Thermal correlation of the spin-½ XXZ model on the pyrochlore lattice at T = 16

The infinite pyrochlore lattice has sites A, B, C and D in each cell (x,y,z). The bonds are A–B, A–B(−1,0,0), A–C, A–C(0,−1,0), A–D, A–D(0,0,−1), B–C, B–C(1,−1,0), B–D, B–D(1,0,−1), C–D, C–D(0,1,−1) and their translates, where a bare letter means cell 0. Each site has Pauli matrices X, Y, Z, and H is the sum of XᵢXⱼ + YᵢYⱼ − 2 ZᵢZⱼ over bonds. Bound ⟨Z₁Z₂⟩, where spin 1 is on A and spin 2 is on B, in any equilibrium state at temperature T = 16 that has all of H's symmetries.

Bounds are rounded outwards (lower ones down, upper ones up), unless marked "about". Gaps come from the printed numbers.

In equilibrium no local operator a can lower the free energy, which gives the energy–entropy balance ⟨a†[H,a]⟩/T ≥ ⟨a†a⟩ ln(⟨a†a⟩/⟨aa†⟩). The right side is convex, and so at least its tangent (1 + t)⟨a†a⟩ − c⟨aa†⟩ whenever c ≥ eᵗ.

Number the nearby sites 3 = B(−1,0,0), 4 = C, 5 = C(0,−1,0), 6 = D, 7 = D(0,0,−1), 8 = A(1,0,0), 9 = C(1,−1,0), 10 = D(1,0,−1). Then [H, X₁] = −2iZ₁Y₂ − 4iY₁Z₂ − 2iZ₁Y₃ − 4iY₁Z₃ − 2iZ₁Y₄ − 4iY₁Z₄ − 2iZ₁Y₅ − 4iY₁Z₅ − 2iZ₁Y₆ − 4iY₁Z₆ − 2iZ₁Y₇ − 4iY₁Z₇ and [H, Z₁] = −2iY₁X₂ + 2iX₁Y₂ − 2iY₁X₃ + 2iX₁Y₃ − 2iY₁X₄ + 2iX₁Y₄ − 2iY₁X₅ + 2iX₁Y₅ − 2iY₁X₆ + 2iX₁Y₆ − 2iY₁X₇ + 2iX₁Y₇, and so on. Symmetry, with complex conjugation, reduces the averages needed below to m₁ = ⟨Z₁Z₂⟩, m₂ = ⟨X₁X₂⟩, m₃ = ⟨Z₂Z₃⟩, m₄ = ⟨Z₂Z₅⟩, m₅ = ⟨X₂X₃⟩ and m₆ = ⟨X₂X₅⟩. Each inequality is scaled to whole numbers.

For a lower bound:
a = X₁X₂ − Y₁Y₂ has ⟨a†a⟩ = 2 + 2m₁, ⟨aa†⟩ = 2 + 2m₁ and ⟨a†[H,a]⟩ = 112m₁ − 40m₂ + 16m₃ + 32m₄, and with t = 0, c = 1 gives 14m₁ − 5m₂ + 2m₃ + 4m₄ ≥ 0.
a = X₁X₂ + Y₁Y₂ − Z₁Z₂ has ⟨a†a⟩ = 3 − 2m₁ + 4m₂, ⟨aa†⟩ = 3 − 2m₁ + 4m₂ and ⟨a†[H,a]⟩ = 48m₁ − 112m₂ − 16m₃ − 32m₄ − 16m₅ − 32m₆, and with t = 0, c = 1 gives 3m₁ − 7m₂ − m₃ − 2m₄ − m₅ − 2m₆ ≥ 0.
a = X₂ − X₁ − iY₁Z₂ has ⟨a†a⟩ = 3 − 2m₁ − 4m₂, ⟨aa†⟩ = 3 + 2m₁ and ⟨a†[H,a]⟩ = −4 + 52m₁ − 36m₂ − 8m₃ − 16m₄ + 4m₅ + 8m₆, and with t = 1/4, c = 9/7 gives −4 + 233m₁ + 77m₂ − 14m₃ − 28m₄ + 7m₅ + 14m₆ ≥ 0.
Added with weights 18, 9, 2, these make −8 + 745m₁ + m₂ − m₃ − 2m₄ + 5m₅ + 10m₆ ≥ 0. As no m exceeds 1 in size, m₁ ≥ −11/745, about −0.015.

For an upper bound:
a = X₁X₂ + Y₁Y₂ has ⟨a†a⟩ = 2 − 2m₁, ⟨aa†⟩ = 2 − 2m₁ and ⟨a†[H,a]⟩ = 48m₁ − 40m₂ − 16m₃ − 32m₄, and with t = 0, c = 1 gives 6m₁ − 5m₂ − 2m₃ − 4m₄ ≥ 0.
a = X₂ − X₁ + iY₁Z₂ − iZ₁Y₂ has ⟨a†a⟩ = 4 + 4m₁, ⟨aa†⟩ = 4 − 4m₁ − 8m₂ and ⟨a†[H,a]⟩ = 8 + 120m₁ − 80m₂ + 16m₃ + 32m₄, and with t = 1, c = 11/4 gives 7 − 23m₁ − 54m₂ + 2m₃ + 4m₄ ≥ 0.
a = X₂ + X₁ − iY₁Z₂ − iZ₁Y₂ has ⟨a†a⟩ = 4 + 4m₁, ⟨aa†⟩ = 4 − 4m₁ + 8m₂ and ⟨a†[H,a]⟩ = 24 + 136m₁ − 80m₂ + 16m₃ + 32m₄, and with t = 3/2, c = 9/2 gives 19 − 39m₁ + 62m₂ + 2m₃ + 4m₄ ≥ 0.
Added with weights 45, 22, 23, these make 591 − 1133m₁ + 13m₂ ≥ 0. As no m exceeds 1 in size, m₁ ≤ 604/1133, about 0.533.

Imposing this for every a on k connected sites, at 12 equally spaced t up to ±0.6875, with stationarity and positive density matrices on k + 1 sites, is a semidefinite program. Gaps are relative to a 14-site cluster's uncertified 0.15.
k | shapes of k sites | unknown averages | m₁ ≥ | m₁ ≤ | gap | time
1 | 1 | 2 | −0.336 | 1.000 | 891% | 0.06 s
2 | 1 | 6 | 0.005 | 0.646 | 427% | 0.1 s
3 | 3 | 75 | 0.060 | 0.459 | 266% | 4 s
The short upper bound above beats the row k = 2, whose grid lacks its t = 0, 1 and 3/2.

At k = 3, the range is [−0.334, 1.000] without the balance inequalities, [0.056, 1.000] with only the negative t, [0.056, 0.460] with only the positive t, and [0.059, 0.539] with four t up to ±0.5625. Leaving out stationarity changes neither end by as much as 0.001. At other temperatures, with the t spaced to suit, it is [0.027, 0.043] at T = 64, [0.047, 0.121] at T = 32, [0.051, 1.000] at T = 8 and [0.038, 1.000] at T = 4.